Weighted clusters for the SU(3) Heisenberg model on a five-coordinated tetragonal net, J = (1, 1, 1)

SU(3) spins, each with three colours, sit on an infinite five-coordinated tetragonal net. Its 3D cell has eight sites (A1 to A8), and A7(0,−1,0) is A7 shifted by (0,−1,0) cells. Each cell's 20 bonds form three symmetry classes:
class 1, J₁ = 1: A1–A3, A2–A7, A4–A6, A5–A8 (making dimers)
class 2, J₂ = 1: A1–A2, A1–A7(0,−1,0), A2–A3(−1,0,0), A3–A7(1,−1,0), A4–A5(−1,0,0), A4–A8(−1,1,0), A5–A6, A6–A8(0,1,0) (making squares)
class 3, J₃ = 1: A1–A5, A1–A5(0,0,−1), A2–A4, A2–A4(0,0,−1), A3–A8, A3–A8(0,0,−1), A6–A7, A6–A7(0,0,1) (making chains)
H = Σ J Pᵢⱼ counts each bond once. Pᵢⱼ swaps two sites' colours. Bound the ground-state energy per site, e.

Bounds are rounded outwards (lower ones down, upper ones up), and a tiny safety margin can shift even round values. Gaps and percentages come from the printed numbers.

Let p₁, p₂, p₃ be the means of ⟨P⟩ over each class. Then e = 0.5 p₁ + p₂ + p₃. The contents of Young diagrams with at most three rows show p₁ + 2p₂ + 2p₃ ≥ −2 on a five-arm star (A1, A2, A3, A5, A5(0,0,−1), A7(0,−1,0)). Multiplying by 0.5 gives e ≥ −1.0000.

Any state bounds e from above. These repeat a unit along the given cell vectors, perhaps with commuting or disjoint gates on top, so that interval arithmetic can evaluate them on the infinite lattice.
optimized unit | repeated by | e ≤
16 unentangled spins | (1,0,0) (0,2,0) (0,0,1) | 10⁻⁶
two 9-site and one 6-site cluster | (1,0,0) (0,1,1) (0,1,−2) | −0.3372
two 9-site and one 6-site cluster joined by six 3-site and three 2-site gates | (1,0,0) (0,1,1) (0,1,−2) | −0.4525

For Anderson's cluster bound, spread one cell's total couplings, 4 for p₁, 8 for p₂ and 8 for p₃, over the matching terms in a cluster, to make an operator W. Averaged over its symmetry copies, ⟨W⟩ = 8e in the ground state, so e ≥ λ/8 for its lowest eigenvalue λ. The weights can be tuned, and other terms added with weights that cancel over equivalent places, since neither changes that average. These are four of 28 clusters tried with tuned weights, each the best trade-off of bound and simplicity in its size range, except II, picked as a weaker contrast:
I, A1 with its five neighbours and one further site: A1, A3, A2, A7(0,−1,0), A7, A5, A5(0,0,−1)
II, a class-1 bond with six of its eight neighbours: A1, A3, A2(1,0,0), A7(0,−1,0), A5, A8, A5(0,0,−1), A8(0,0,−1)
III, A1 with its five neighbours and three further sites: A1, A3, A2, A7(0,−1,0), A2(1,0,0), A5, A5(0,0,−1), A4(1,0,0), A4(1,0,−1)
IV, a class-1 bond with its eight neighbours and one further site: A1, A3, A7(0,−1,0), A5, A5(0,0,−1), A2(1,0,0), A8, A8(0,0,−1), A2, A7(1,−1,0), A1(1,0,0)

The table has certified lower bounds on e, with the number of free weights in brackets. The gap is from a row's best bound to the best trial state's energy, relative to 1.2858, that state's depth below the infinite-temperature energy 5/6.
cluster | sites | bonds by class | equal weights | tuned weights | added pair terms | added three-site terms | gap | seconds
I | 7 | 2+2+2 | −1.1938 | −1.0001 (2) | −1.0001 (4) | −1.0001 (5) | 43% | 0.3
II | 8 | 3+2+4 | −1.5924 | −1.4465 (1) | none free | −1.4440 (2) | 77% | 0.4
III | 9 | 1+5+4 | −1.3246 | −1.0001 (4) | −1.0001 (9) | −1.0000 (18) | 43% | 2
IV | 11 | 3+6+4 | −1.2144 | −0.9976 (7) | −0.9902 (19) | not run | 42% | 15
On IV, tuned weights close 28% of the gap from −1.2144 and added pair terms 0.97%. The 7 sites of I beat the 8 of II by 0.4439.

Number the sites of I from 1 to 7. Each row's terms share its weight evenly.
for | terms | equal weight | mean in a ground state of that W | tuned weight
p₁ | 1–2 | 2 | −0.003 | 4
p₁ | 3–5 | 2 | −0.924 | 0
p₂ | 1–3 | 4 | −0.213 | 4
p₂ | 1–4 | 4 | −0.570 | 4
p₃ | 1–6, 1–7 | 8 | −0.570 | 8
Equal weights let p₁ be −0.924 on 3–5 but −0.003 on the equivalent 1–2. Tuning gives these two terms the weights 0 and 4.0, and both means become −0.353 in a mixture of the tuned W's lowest states. For the Young diagrams [3,2,2], [3,3,1], [4,2,1], [5,1,1], [5,2], W's lowest levels are −8.0000, −8.0000, −8.0000, −8.0000, −4.0000, and no other sector goes below the least of them. With these rounded weights, interval Cholesky factorization proves W ≥ −8.0001, so e ≥ −1.0001.

The best lower bound is the table's entry for IV with added pair terms, whose certificate isn't printed. So −0.9902 ≤ e ≤ −0.4525, which is 0.4525 to 0.9902 below the unentangled state's 0.
uncertified mean | optimum of cluster IV | best trial state | difference × coefficient in e
p₁ | −0.2132 | −0.1162 | 0.0485
p₂ | −0.4110 | −0.1517 | 0.2593
p₃ | −0.4726 | −0.2427 | 0.2299
The last column adds up to 0.5377, which is cluster IV's gap.

Retuning cluster I, without added terms, at other values of J₂ gives these bounds, beside its uncertified means:
J₂ | e ≥ | p₁ | p₂ | p₃
0.25 | −0.9550 | −0.33 | 0.11 | −0.82
0.5 | −0.9431 | −0.30 | −0.01 | −0.78
0.75 | −0.9599 | −0.28 | −0.12 | −0.73
1.25 | −1.1748 | −0.14 | −0.74 | −0.18
1.5 | −1.3668 | −0.07 | −0.80 | −0.14
2 | −1.7852 | 0.02 | −0.87 | −0.05
Used as a trial state at another J₂, the original ground state has energy e + (p₂)(J₂ − 1), which can't be below that row's bound. Since e ≤ −0.4525, J₂ = 0.25 gives p₂ ≤ (−0.9550 + 0.4525)/(−0.75) ≤ 0.670.